Is the CCSD density matrix that of any state? Cyclic C₂H₆Si with Si–H at 2.1 Å, (6e, 6o)

The model geometry is C2v, with these bond lengths in Å: C1–C2 1.53; each Si–C 1.88; C1–H1, C1–H2, C2–H3, C2–H4 1.08; Si–H5, Si–H6 1.45. Angles: H5–Si–C1 118°, H1–C1–Si 120°. Dihedrals: C2–Si–C1–H1 107°, H5–Si–C1–C2 about −104°. From there Si–H5 and Si–H6 are set to 2.1 Å, the pieces moving rigidly. H is the Coulomb Hamiltonian of 6 electrons in the 6 natural orbitals of a ¹A₁ CASSCF/6-31G solution, with 13 inner orbitals (6 a₁, 1 a₂, 4 b₁, 2 b₂) kept full. This finite model is defined by its integrals in double precision, and its lower bounds say nothing about the continuum.

Orbitals (C2v labels; main atomic weights):
1 (a₁): σ(C1–C2); C 2p 83%, C 2s 12%
2 (a₁): σ(Si–H); H5/H6 1s 43%, Si 3s 26%, Si 3p 25%
3 (b₂): σ(Si–H); H5/H6 1s 62%, Si 3p 37%
4 (a₁): σ*(Si–H); H5/H6 1s 57%, Si 3s 25%
5 (b₂): σ*(Si–H); Si 3p 59%, H5/H6 1s 38%
6 (b₁): σ*(C1–C2); C 2p 72%, C 2s 25%

The determinant Φ with occupations |222000⟩ lies at −367.8841 hartree. E is H's lowest singlet eigenvalue, in millihartree (mEh) from there, and −E will be called the correlation energy. Which positivity conditions do the CCSD moments break, and does that take the CCSD energy below E?

Energy bounds are rounded outwards (lower ones down, upper ones up), and the Hartree–Fock, MP2, CCSD and CCSD(T) energies towards E. The bounds' gaps, and the percentages that follow, come from the printed numbers.

⟨H⟩ is linear in the one- and two-electron density matrices (the moments), so its minimum under conditions that every state obeys is a lower bound, here certified in interval arithmetic. The minimizing moments are called the optimum. With annihilators a, occupations n = a†a and their total N, ⟨B†B⟩ ≥ 0 for any linear combination B of monomials aa (D), a†a† (Q) or a†a (G). For aaa (T1) or a†aa (T2), the three-electron terms cancel in ⟨B†B + BB†⟩ ≥ 0. The moments are spin-invariant, and obey the sum rules ⟨X(N − 6)⟩ = ⟨XS_z⟩ = 0 for X = 1 or a†a.

Full CI (56 ¹A₁ functions) gives a state Ψ with the leading weights |222000⟩ 0.894, |211110⟩ 0.038, |220200⟩ 0.031, |202200⟩ 0.014, |022002⟩ 0.0081, |220020⟩ 0.0078. Ψ proves E ≤ −78.640 and is numerically exact, so a lower bound's gap to that is its own slack. MP2, CCSD (iterated from the CISD amplitudes) and CCSD(T) are floating-point values for the same H, on the restricted Hartree–Fock solution that Φ relaxes to. Its HOMO–LUMO gap is 0.48 hartree. In mEh from Φ, it lies at −0.097, MP2 at −44.648, CCSD at −77.962 and CCSD(T) at −78.364.

The CCSD moments are symmetrized matrix elements between its left (Λ) and right states. They obey the sum rules and give its energy, but since the two states differ, squares need not be positive. Like the optima, they are uncertified. In this selection, n with no arrow counts both spins, and S is an orbital's spin.
rounded mean of | Ψ | CCSD | DQG+T1+T2 | DQG
n₁ | 1.981 | 1.981 | 1.981 | 1.981
n₂ | 1.923 | 1.924 | 1.923 | 1.918
n₃ | 1.878 | 1.883 | 1.878 | 1.881
n₄ | 0.136 | 0.131 | 0.136 | 0.135
n₅ | 0.063 | 0.062 | 0.063 | 0.065
n₆ | 0.019 | 0.019 | 0.019 | 0.019
a†₄↑a†₄↓a₃↓a₃↑ | −0.171 | −0.168 | −0.171 | −0.169
a†₄↑a†₄↓a₂↓a₂↑ | −0.118 | −0.118 | −0.119 | −0.134
a†₆↑a†₆↓a₁↓a₁↑ | −0.095 | −0.095 | −0.095 | −0.095
S₄·S₅ | −0.028 | −0.029 | −0.028 | −0.026

An eigenvalue is the least value of a condition's mean square over B with coefficients of norm 1. For the CCSD moments:
condition | eigenvalue | its operator B
D | −0.00032 | 0.99 a₅↓a₅↑ + …
Q | −0.00023 | 0.98 a†₂↑a†₂↓ + 0.12 a†₄↑a†₄↓ + …
G | −0.00036 | 0.69 a†₂↑a₅↑ + 0.69 a†₂↓a₅↓ + 0.12 a†₃↑a₄↑ + 0.12 a†₃↓a₄↓ + …
T1 | −0.00002 | 0.93 a₅↑a₃↓a₃↑ − 0.25 a₄↑a₃↑a₂↓ + 0.16 a₄↓a₃↑a₂↑ − 0.15 a₅↑a₂↓a₂↑ + 0.12 a₅↑a₄↓a₄↑ + …
T2 | −0.00096 | 0.53 n₅↓a₄↑ + 0.37 n₅↑a₄↑ + 0.32 n₄↓a₄↑ + 0.23 a†₃↑a₅↑a₂↑ + 0.22 a†₂↓a₅↑a₃↓ + …

CCSD violates D, for example on orbitals 2, 3 [σ(Si–H)] and 5 [σ*(Si–H)]. Take B₁ = a₂↓a₂↑, B₂ = a₃↓a₃↑ and B₃ = a₅↓a₅↑.
rounded mean of | Ψ | CCSD
B₁†B₁ = n₂↑n₂↓ | 0.94175 | 0.94224
B₂†B₂ = n₃↑n₃↓ | 0.91955 | 0.92159
B₃†B₃ = n₅↑n₅↓ | 0.01221 | 0.01124
B₁†B₂ = a†₂↑a†₂↓a₃↓a₃↑ | 0.02574 | 0.02643
B₁†B₃ = a†₂↑a†₂↓a₅↓a₅↑ | −0.05237 | −0.05618
B₂†B₃ = a†₃↑a†₃↓a₅↓a₅↑ | −0.08945 | −0.08840
For B = B₁ + 2B₂ + 20B₃, the last column gives ⟨B†B⟩ = 0.94224 + 4×0.92159 + 400×0.01124 + 4×0.02643 − 40×0.05618 − 80×0.08840 = −0.08888, against 0.35611 in Ψ.

CCSD violates Q, for example on orbitals 2 [σ(Si–H)] and 4, 5 [σ*(Si–H)]. Take B₁ = a†₅↑a†₅↓, B₂ = a†₄↑a†₄↓ and B₃ = a†₂↑a†₂↓.
rounded mean of | Ψ | CCSD
B₁†B₁ = (1−n₅↑)(1−n₅↓) = 1 − n₅↑ − n₅↓ + n₅↑n₅↓ | 0.94895 | 0.94944
B₂†B₂ = (1−n₄↑)(1−n₄↓) = 1 − n₄↑ − n₄↓ + n₄↑n₄↓ | 0.91278 | 0.91482
B₃†B₃ = (1−n₂↑)(1−n₂↓) = 1 − n₂↑ − n₂↓ + n₂↑n₂↓ | 0.01885 | 0.01792
B₁†B₂ = a₅↓a₅↑a†₄↑a†₄↓ = a†₄↑a†₄↓a₅↓a₅↑ | 0.02162 | 0.02267
B₁†B₃ = a₅↓a₅↑a†₂↑a†₂↓ = a†₂↑a†₂↓a₅↓a₅↑ | −0.05237 | −0.05618
B₂†B₃ = a₄↓a₄↑a†₂↑a†₂↓ = a†₂↑a†₂↓a₄↓a₄↑ | −0.11845 | −0.11773
For B = B₁ + 2B₂ + 16B₃, the last column gives ⟨B†B⟩ = 0.94944 + 4×0.91482 + 256×0.01792 + 4×0.02267 − 32×0.05618 − 64×0.11773 = −0.04556, against 0.25551 in Ψ.

CCSD violates G, for example on orbitals 2, 3 [σ(Si–H)] and 4, 5 [σ*(Si–H)]. Take B₁ = a†₅↑a₂↓, B₂ = a†₄↑a₃↓ and B₃ = a†₂↑a₅↓.
rounded mean of | Ψ | CCSD
B₁†B₁ = n₂↓(1−n₅↑) = n₂↓ − n₂↓n₅↑ | 0.94475 | 0.94521
B₂†B₂ = n₃↓(1−n₄↑) = n₃↓ − n₃↓n₄↑ | 0.91557 | 0.91758
B₃†B₃ = (1−n₂↑)n₅↓ = n₅↓ − n₂↑n₅↓ | 0.01494 | 0.01395
B₁†B₂ = a†₂↓a₅↑a†₄↑a₃↓ = −a†₂↓a†₄↑a₅↑a₃↓ | 0.02332 | 0.02414
B₁†B₃ = a†₂↓a₅↑a†₂↑a₅↓ = −a†₂↑a†₂↓a₅↓a₅↑ | 0.05237 | 0.05618
B₂†B₃ = a†₃↓a₄↑a†₂↑a₅↓ = −a†₂↑a†₃↓a₅↓a₄↑ | 0.10234 | 0.10136
For B = B₁ + 2B₂ − 17B₃, the last column gives ⟨B†B⟩ = 0.94521 + 4×0.91758 + 289×0.01395 + 4×0.02414 − 34×0.05618 − 68×0.10136 = −0.05896, against 0.27827 in Ψ.

CCSD violates T1, for example on orbitals 1 [σ(C1–C2)], 2, 3 [σ(Si–H)] and 4, 5 [σ*(Si–H)]. Take B₁ = a₅↑a₄↓a₄↑, B₂ = a₅↑a₃↓a₃↑, B₃ = a₄↑a₃↑a₁↓ and B₄ = a₄↑a₃↑a₂↓ (braces are anticommutators).
rounded mean of | Ψ | CCSD
{B₁†, B₁} = n₄↑n₄↓n₅↑ + (1−n₄↑)(1−n₄↓)(1−n₅↑) = 1 − n₄↑ − n₄↓ − n₅↑ + n₄↑n₄↓ + n₄↑n₅↑ + n₄↓n₅↑ | 0.904382 | 0.903582
{B₂†, B₂} = n₃↑n₃↓n₅↑ + (1−n₃↑)(1−n₃↓)(1−n₅↑) | 0.033975 | 0.034000
{B₃†, B₃} = n₁↓n₃↑n₄↑ + (1−n₁↓)(1−n₃↑)(1−n₄↑) | 0.025475 | 0.025836
{B₄†, B₄} = n₂↓n₃↑n₄↑ + (1−n₂↓)(1−n₃↑)(1−n₄↑) | 0.021600 | 0.021844
{B₁†, B₂} = [n₅↑ + (1−n₅↑)]a†₄↑a†₄↓a₃↓a₃↑ = a†₄↑a†₄↓a₃↓a₃↑ | −0.171040 | −0.168360
{B₁†, B₃} = [n₄↑ + (1−n₄↑)]a†₄↓a†₅↑a₃↑a₁↓ = a†₄↓a†₅↑a₃↑a₁↓ | 0.005204 | 0.005133
{B₁†, B₄} = [n₄↑ + (1−n₄↑)]a†₄↓a†₅↑a₃↑a₂↓ = a†₄↓a†₅↑a₃↑a₂↓ | −0.102343 | −0.101359
{B₂†, B₃} = −[n₃↑ + (1−n₃↑)]a†₃↓a†₅↑a₄↑a₁↓ = −a†₃↓a†₅↑a₄↑a₁↓ | −0.001322 | −0.001312
{B₂†, B₄} = −[n₃↑ + (1−n₃↑)]a†₃↓a†₅↑a₄↑a₂↓ = −a†₃↓a†₅↑a₄↑a₂↓ | 0.023322 | 0.024137
{B₃†, B₄} = [n₃↑n₄↑ − (1−n₃↑)(1−n₄↑)]a†₁↓a₂↓ = −(1 − n₃↑ − n₄↑)a†₁↓a₂↓ | 0.000114 | 0.000129
For B = 4B₁ + 31B₂ + B₃ − 16B₄, the last column gives ⟨B†B + BB†⟩ = 16×0.903582 + 961×0.034000 + 0.025836 + 256×0.021844 − 248×0.168360 + 8×0.005133 + 128×0.101359 − 62×0.001312 − 992×0.024137 − 32×0.000129 = −0.018428, against 0.177742 in Ψ.

CCSD violates T2, for example on orbitals 3 [σ(Si–H)] and 4, 5 [σ*(Si–H)]. Take B₁ = a†₃↓a₅↑a₄↑, B₂ = a†₄↓a₅↑a₃↑ and B₃ = a†₅↓a₄↑a₃↑.
rounded mean of | Ψ | CCSD
{B₁†, B₁} = (1−n₃↓)n₄↑n₅↑ + n₃↓(1−n₄↑)(1−n₅↑) = n₃↓ − n₃↓n₄↑ − n₃↓n₅↑ + n₄↑n₅↑ | 0.904411 | 0.903583
{B₂†, B₂} = n₃↑(1−n₄↓)n₅↑ + (1−n₃↑)n₄↓(1−n₅↑) | 0.033973 | 0.034000
{B₃†, B₃} = n₃↑n₄↑(1−n₅↓) + (1−n₃↑)(1−n₄↑)n₅↓ | 0.022775 | 0.023093
{B₁†, B₂} = −[n₅↑ + (1−n₅↑)]a†₄↑a†₄↓a₃↓a₃↑ = −a†₄↑a†₄↓a₃↓a₃↑ | 0.171040 | 0.168360
{B₁†, B₃} = [n₄↑ + (1−n₄↑)]a†₅↑a†₅↓a₃↓a₃↑ = a†₅↑a†₅↓a₃↓a₃↑ | −0.089447 | −0.088398
{B₂†, B₃} = −[n₃↑ + (1−n₃↑)]a†₅↑a†₅↓a₄↓a₄↑ = −a†₅↑a†₅↓a₄↓a₄↑ | −0.021618 | −0.022672
For B = B₁ − 7B₂ − 3B₃, the last column gives ⟨B†B + BB†⟩ = 0.903583 + 49×0.034000 + 9×0.023093 − 14×0.168360 + 6×0.088398 − 42×0.022672 = −0.001456, against 0.008229 in Ψ.

The lower bounds L are:
conditions | L | gap over −E | seconds
DQ | −107.271 | 36% | 0.04
DQG | −79.474 | 1.1% | 0.08
DQG+T1 | −78.743 | 0.13% | 0.1
DQG+T1+T2 | −78.644 | 0.0051% | 0.5
Each comes with an identity ⟨H⟩ − L = a sum of squares, which holds for any moments that obey the sum rules. Split by condition, the certificates found give, in mEh:
certificate | moments | D | Q | G | T1 | T2 | rounding | ⟨H⟩ − L
DQ | Ψ | 10.744 | 17.886 | – | – | – | 0.001 | 28.631
DQ | CCSD | 10.976 | 18.334 | – | – | – | −0.001 | 29.309
DQG | Ψ | 0.129 | 0.152 | 0.552 | – | – | 0.001 | 0.834
DQG | CCSD | 0.237 | 0.264 | 1.012 | – | – | −0.001 | 1.512
DQG+T1 | Ψ | 0.009 | 0.008 | 0.019 | 0.066 | – | 0.001 | 0.103
DQG+T1 | CCSD | 0.155 | 0.052 | 0.293 | 0.281 | – | 0.000 | 0.781
DQG+T1+T2 | Ψ | 0.000 | 0.000 | 0.000 | 0.000 | 0.001 | 0.003 | 0.004
DQG+T1+T2 | CCSD | 0.005 | 0.010 | 0.022 | 0.001 | 0.644 | 0.000 | 0.682

CCSD is at least 0.678 mEh above E (about 0.86% of −E), although no state has its moments. CCSD(T) is at least 0.276 mEh above E (about 0.35% of −E). MP2 is at least 33.992 mEh above E (about 43% of −E).